An infinite buckled honeycomb sheet of TlSb, with a cell of 8.7 bohr and model ions

The sheet has two axes of 8.7 bohr at 120°, and each cell holds Tl at (1/3, 2/3, 0.8) and Sb at (2/3, 1/3, −0.8), given as two fractions of those axes and a height z in bohr. The atoms are clamped model ions, with Z = 3, r_c = 1.15 for Tl, and Z = 5, r_c = 1.05 for Sb. They repel as point charges, and attract an electron by −Z[erf(2r/r_c + 2) + erf(2r/r_c − 2)]/2r. Electrons, N = 8 per cell, move in all of three-dimensional space with kinetic energy p²/2 and repulsion 1/r (atomic units). Bound the ground-state energy per cell, e, in the limit of large periodic supercells. Then do the same for a second geometry (checkerboard sheet), with N = 8. That sheet has two perpendicular axes of 7.7 bohr, and each cell holds Tl at (0, 0, 0) and Sb at (1/2, 1/2, 0), given as two fractions of those axes and a height z in bohr.

Bounds are rounded outwards (lower ones down, upper ones up). Gaps, percentages and bounds on energy differences come from the printed numbers.

From below. Replace the repulsion by erf(r/s)/r with s = 2, which is smaller and has a positive Fourier transform. Its energy then lies above its tangent at any reference charge (Onsager). Neutralize each ion by Gaussian clouds ∝ exp(−r²/w²), with the charges Tl 3 (w = 2.6); Sb 5 (w = 2). The electrons become independent, and a cloud of charge q adds q erf(r/√(w² + s²))/r to its ion's potential, which makes it short-ranged:

r | 0.6 | 1 | 2 | 4 | 6
Tl | 0.58 | −0.067 | −0.56 | −0.063 | −0.0048
Sb | 1.0 | −0.32 | −0.78 | −0.057 | −0.0022

The constants per cell are −N/(s√π) = −2.257 for the electrons' self-energy, −5.285 for the clouds', and 0.461 from the leftover repulsions Σqq′ erfc(d/√(w² + w′² + s²))/d between sites at distance d. They come from these pairs, at unrounded d:

pair | d | number per cell | energy
Tl–Sb | 5.272 | 3 | 0.447
Tl–Tl | 8.700 | 3 | 0.010
Sb–Sb | 8.700 | 3 | 0.003
others | – | – | 0.0008

Neumann walls can only lower the levels, so cut space at a centred slab of thickness 14. Outside it the potential exceeds −0.0038, so nothing there lies below the Fermi level, −0.127. Each screened ion's potential is negative from the walls on, so adding its mirror images lowers the potential inside and makes it periodic. Those bands are certified with 1557 cosine and plane waves, where a Schur complement for the others costs 0.0022, and on 100 k-points, where concavity in k costs 0.0093. With both allowances they sum to at least −2.064, and the occupied ones, with all but the farthest waves' part of that complement, are:

band | near k = 0 | sampled range | electrons | energy
1 | −0.461 | −0.461 to −0.433 | 2 | −0.886
2 | −0.186 | −0.285 to −0.186 | 2 | −0.519
3 | −0.153 | −0.210 to −0.153 | 2 | −0.363
4 | −0.153 | −0.159 to −0.127 | 2 | −0.285
The energies total −2.053. Concavity, the farthest waves and rounding take off another 0.011.

From above. Take Bloch orbitals that vanish on the walls (1448 waves, periodic parts frozen around each of 25 k-points). Confining the electric field to the slab can only raise its energy (Thomson), which bounds the electrostatics by an Ewald sum over mirror images, whose cores only repel. The freezing damps exchange at separation r by no more than a factor 1 − (r/20)², and what lies beyond is negative and dropped.

trial state | kinetic | ions and Hartree ≤ | exchange ≤ | e ≤ | time
unpolarized | 2.309 | −7.905 | −1.777 | −7.37 | 11 s

The lower bound depends on the clouds as follows, each with its own s. The sums list the three constants in the order above, and gaps are relative to the trial state's exchange energy.

clouds | s | constants + bands | e ≥ | gap to −7.37, over 1.777 | time
points (w = 0) | 2.8 | −1.612 − 6.851 + 0.066 − 1.584 | −9.99 | 147% | 13 s
Tl 3 (w = 2.6); Sb 5 (w = 2) | 2 | −2.257 − 5.285 + 0.461 − 2.064 | −9.15 | 100% | 11 s

At fixed clouds, s trades two losses, measured here in the best trial state: the dropped repulsion erfc(r/s)/r, mirror images included, and the energy of the density's fluctuations about its mean.

s | dropped repulsion | fluctuations | constants + bands | e ≥
0.9 | 0.152 | 3.37 | −5.015 − 6.093 + 0.246 − 0.435 | −11.30
1.4 | 0.373 | 1.72 | −3.224 − 5.760 + 0.319 − 0.900 | −9.57
2 | 0.761 | 0.934 | −2.257 − 5.285 + 0.461 − 2.064 | −9.15
2.5 | 1.17 | 0.619 | −1.805 − 4.878 + 0.633 − 3.276 | −9.33
3 | 1.65 | 0.436 | −1.505 − 4.491 + 0.858 − 4.599 | −9.74

The walls can also be moved in. The spreads are the electrons' uncertified rms z.

slab | potential outside ≥ | e ≥ (Neumann) | spread | e ≤ (Dirichlet) | spread
9 | −0.100 | −9.23 | 1.75 | −7.26 | 1.59
12 | −0.016 | −9.16 | 1.71 | −7.36 | 1.73
14 | −0.0038 | −9.15 | 1.69 | −7.37 | 1.76

So −9.15 ≤ e ≤ −7.37, a gap of 0.223 per electron. Per cell it is 100% of the trial exchange energy and 24% of the upper bound's size. Narrowing the slab to 9 costs 0.08 below and 0.11 above. At s = 2 the two losses make up 42.8% and 52.5% of the gap, and the band sum's allowances 0.6%, which leaves 4.1% for the rest.

The second sheet. With s = 2 and the clouds Tl 3 (w = 2.6); Sb 5 (w = 2), the pair terms include 0.496 from 4 Tl–Sb at 5.445, 0.022 from 2 Tl–Tl at 7.700 and 0.011 from 2 Sb–Sb at 7.700. In a slab of 12, the floor outside is −0.0072 and the bands fill to −0.124:

band | parity | near k = 0 | sampled range | electrons | energy
1 | even in z | −0.481 | −0.481 to −0.422 | 2 | −0.906
2 | even in z | −0.189 | −0.321 to −0.189 | 2 | −0.553
3 | even in z | −0.171 | −0.256 to −0.137 | 2 | −0.379
4 | even in z | −0.119 | −0.223 to −0.034 | 0.52 | −0.083
5 | odd in z | −0.169 | −0.169 to −0.104 | 1.48 | −0.214
The energies total −2.135. Concavity, the farthest waves and rounding take off another 0.016.

trial state | kinetic | ions and Hartree ≤ | exchange ≤ | e ≤ | time
unpolarized | 2.353 | −7.915 | −1.762 | −7.32 | 6 s

clouds | s | constants + bands | e ≥ | gap to −7.32, over 1.762 | time
points (w = 0) | 2.8 | −1.612 − 6.851 + 0.067 − 1.628 | −10.03 | 154% | 2 s
Tl 3 (w = 2.6); Sb 5 (w = 2) | 2 | −2.257 − 5.285 + 0.530 − 2.151 | −9.17 | 105% | 1 s

s | dropped repulsion | fluctuations | constants + bands | e ≥
0.9 | 0.156 | 3.39 | −5.015 − 6.093 + 0.271 − 0.461 | −11.30
1.4 | 0.387 | 1.74 | −3.224 − 5.760 + 0.357 − 0.950 | −9.58
2 | 0.805 | 0.953 | −2.257 − 5.285 + 0.530 − 2.151 | −9.17
2.5 | 1.26 | 0.637 | −1.805 − 4.878 + 0.742 − 3.428 | −9.37
3 | 1.80 | 0.454 | −1.505 − 4.491 + 1.026 − 4.849 | −9.82

slab | potential outside ≥ | e ≥ (Neumann) | spread | e ≤ (Dirichlet) | spread
7 | −0.23 | −9.51 | some at the floor | −7.01 | 1.28
10 | −0.032 | −9.18 | 1.54 | −7.29 | 1.51
12 | −0.0072 | −9.17 | 1.52 | −7.32 | 1.57

So −9.17 ≤ e ≤ −7.32, a gap of 0.231 per electron. Per formula unit, the second energy minus the first lies between −1.80 and 1.83, though the upper bounds alone differ by 0.05.